Ground state of a quantum tree with five Dirichlet ends

The wires are AC, BE, CF, EG, GH, IJ, IK, BO, DO, EO of length 1; AB, AD, GI, CO, DO of length 2. On each, the Hamiltonian is −d²/dx². At an end marked O, ψ = 0. At the vertices A to K, ψ is continuous and its outgoing slopes add up to zero. Bound the lowest level λ₁.

Bounds are rounded outwards (lower ones down, upper ones up), and the tabulated energies are rounded up. Gaps come from the printed bounds.

The total length is 20, and cutting CF, EG, GH, GI, IJ or IK would isolate a part from O, so rearrangement onto an interval with one free end gives λ₁ ≥ π²/1600 ≥ 0.00616.

The torsion function w solves −w″ = 1. Its vertex values, named after the vertices, obey Σ(own − neighbour's)/ℓ = Σℓ/2, summed over a vertex's wires, of lengths ℓ:

4A − B − 2C − D = 5
−A + 5B − 2E = 4
−2A + 5C − 2F = 4
−A + 4D = 5
−2B + 6E − 2G = 3
−2C + 2F = 1
−2E + 5G − 2H − I = 4
−2G + 2H = 1
−G + 5I − 2J − 2K = 4
−2I + 2J = 1
−2I + 2K = 1

So (A, B, C, D, E, F, G, H, I, J, K) = (592, 434, 568, 278, 581, 620, 1153, 1205, 1777, 1829, 1829)/104.

wire | ℓ | w, with x from the first end | maximum | ∫w | ∫w²
AB | 2 | 74/13 + 25x/104 − x²/2 | 5.721 at x = 25/104 | 10.532 | 55.9
AC | 1 | 74/13 + 7x/26 − x²/2 | 5.729 at x = 7/26 | 5.660 | 32.0
AD | 2 | 74/13 − 53x/104 − x²/2 | 74/13 at A | 9.032 | 42.4
BE | 1 | 217/52 + 199x/104 − x²/2 | 5.587 at E | 4.963 | 24.8
CF | 1 | 71/13 + x − x²/2 | 155/26 at F | 226/39 | 33.6
EG | 1 | 581/104 + 6x − x²/2 | 11.09 at G | 8.420 | 73.4
GH | 1 | 1153/104 + x − x²/2 | 11.59 at H | 11.420 | 130.4
GI | 2 | 1153/104 + 4x − x²/2 | 17.09 at I | 28.840 | 421.9
IJ | 1 | 1777/104 + x − x²/2 | 17.587 at J | 17.420 | 303.5
IK | 1 | 1777/104 + x − x²/2 | 17.587 at K | 17.420 | 303.5
BO | 1 | 217/52 − 191x/52 − x²/2 | 4.173 at B | 2.170 | 6.2
CO | 2 | 71/13 − 45x/26 − x²/2 | 71/13 at C | 239/39 | 23.8
DO | 1 | 139/52 − 113x/52 − x²/2 | 2.673 at D | 1.420 | 2.6
DO | 2 | 139/52 − 35x/104 − x²/2 | 2.673 at D | 3.340 | 6.8
EO | 1 | 581/104 − 529x/104 − x²/2 | 5.587 at E | 2.877 | 10.9

For a positive function, the least value of −w″/w is a lower bound (Barta), so λ₁ ≥ 1/max w ≥ 0.05686. As a trial state, w gives λ₁ ≤ ∫w/∫w² ≈ 135.44/1471.7, at most 0.09203.

Grounding one more vertex (ψ = 0 there) gives a lowest level of at most λ₂. The new torsion function peaks at 135/8 for A, 31/2 for B, 17.20 for C, 506/29 for D, 12 for E, 17.37 for F, 13/2 for G, 10.39 for H, 5.600 for I, 5.670 for J and 5.670 for K. With I grounded it has A = 3899/757, B = 2168/757, C = 3861/757, D = 1921/757, E = 3913/1514, F = 8479/1514, G = 2566/757, H = 5889/1514, J = 1/2, K = 1/2 and peaks at F, so Barta gives λ₂ ≥ 0.178.

With more digits, the energy of w is 135.436/1471.66 ≈ 0.09203, and its variance is 20/1471.66 − 0.09203² ≈ 0.005121. Temple's bound is 0.09203 − 0.005121/(0.178 − 0.09203), so λ₁ ≥ 0.03246, no better than Barta's 0.05686. Each further step solves −v″ = w and replaces w by v. The table gives its energy and variance, and Temple's bound both with λ₂ ≥ 0.178 and with λ₂ ≥ 0.248, which an exact count of levels proves.

step | upper | variance | lower, with 0.178 | with 0.248 | smaller gap/upper | time so far
1 | 0.09203 | 0.005121 | 0.03246 | 0.05919 | 36% | <1 ms
2 | 0.07575 | 0.0002833 | 0.07297 | 0.07410 | 2.2% | 2 ms
3 | 0.07430 | 2.5×10⁻⁵ | 0.07405 | 0.07415 | 0.20% | 4 ms
4 | 0.074165 | 2.2×10⁻⁶ | 0.074143 | 0.074152 | 0.018% | 6 ms